Keeping one direction of a positive remainder for a particle on the 4-sphere

A particle on the unit 4-sphere has H = −∇² + V with V = −6 cos²θ − cos⁴θ (ħ²/2m = 1), where θ is the angle from a pole. E₀ is its lowest energy. Compare V with a solvable potential, then improve that bound by the Cauchy–Schwarz inequality.

Bounds are rounded outwards (lower ones down, upper ones up). Percentages come from the rounded numbers as printed.

The ground state has no node, so work among functions of θ alone. Here ∇²ψ = ψ″ + 3ψ′ cot θ, with weight sin³θ. With c = cos θ ∈ [−1, 1], V = −c⁴ − 6c².

Without V, H₀ has the levels n(n + 3), with φ = 1 at energy e₀ = 0 and a gap Δ = 4 above it. The remainder P = V + 7 is nonnegative,
  V + 7 = −c⁴ − 6c² + 7 = (1 − c²)(c² + 7) ≥ 0
and dropping it gives E₀ ≥ −7.

Keep instead P ≥ |Pφ⟩⟨Pφ|/⟨P⟩ and H₀ ≥ e₀ + Δ(1 − |φ⟩⟨φ|). Their sum exceeds e₀ by at least the lower eigenvalue δ of a 2 × 2 matrix on the span of φ and Pφ, with trace Δ + ⟨P²⟩/⟨P⟩ and determinant Δ⟨P⟩. Averaging over the normalized measure, ⟨cⁿ⁺²⟩/⟨cⁿ⟩ = (n + 1)/(n + 5) and odd moments vanish, so ⟨c²⟩ = 1/5, ⟨c⁴⟩ = 3/35, ⟨c⁶⟩ = 1/21 and ⟨c⁸⟩ = 1/33. Then
  ⟨P⟩ = ⟨−c⁴ − 6c² + 7⟩ = −3/35 − 6/5 + 7 = 40/7
  ⟨P²⟩ = ⟨c⁸ + 12c⁶ + 22c⁴ − 84c² + 49⟩ = 1/33 + 4/7 + 66/35 − 84/5 + 49 = 40064/1155
  trace = 4 + (40064/1155)/(40/7) = 8308/825 and determinant = 160/7
so E₀ ≥ −7 + δ = −7 + 4154/825 − √((4154/825)² − 160/7) > −3.545. From above, φ itself gives E₀ ≤ −7 + 40/7 = −9/7 < −1.285.

Take ψ = 1 + c² + c⁴/2, so that ψ′ = (−2c³ − 2c) sin θ. With ⟨c¹⁰⟩ = 3/143 and ⟨c¹²⟩ = 1/65 as well,
  norm = ⟨c⁸/4 + c⁶ + 2c⁴ + 2c² + 1⟩ = 1/132 + 1/21 + 6/35 + 2/5 + 1 = 501/308
  kinetic = ⟨−4c⁸ − 4c⁶ + 4c⁴ + 4c²⟩ = −4/33 − 4/21 + 12/35 + 4/5 = 64/77
  potential = ⟨−c¹²/4 − 5c¹⁰/2 − 8c⁸ − 14c⁶ − 13c⁴ − 6c²⟩ = −1/260 − 15/286 − 8/33 − 2/3 − 39/35 − 6/5 = −5969/1820
and E₀ ≤ (64/77 − 5969/1820)/(501/308) < −1.505.

So −3.545 ≤ E₀ ≤ −1.505, a gap of 37% of the zero-point energy (5.47). Numerically (uncertified) E₀ ≈ −1.5316. On the same scale the lower bounds −7.000 and −3.545 miss it by 100% and 37%, and the upper bounds −1.285 and −1.505 by 4.5% and 0.49%. The projection recovers 63% of what dropping P lost. Temple's inequality can't use this φ and this gap, because ⟨P⟩ ≥ Δ.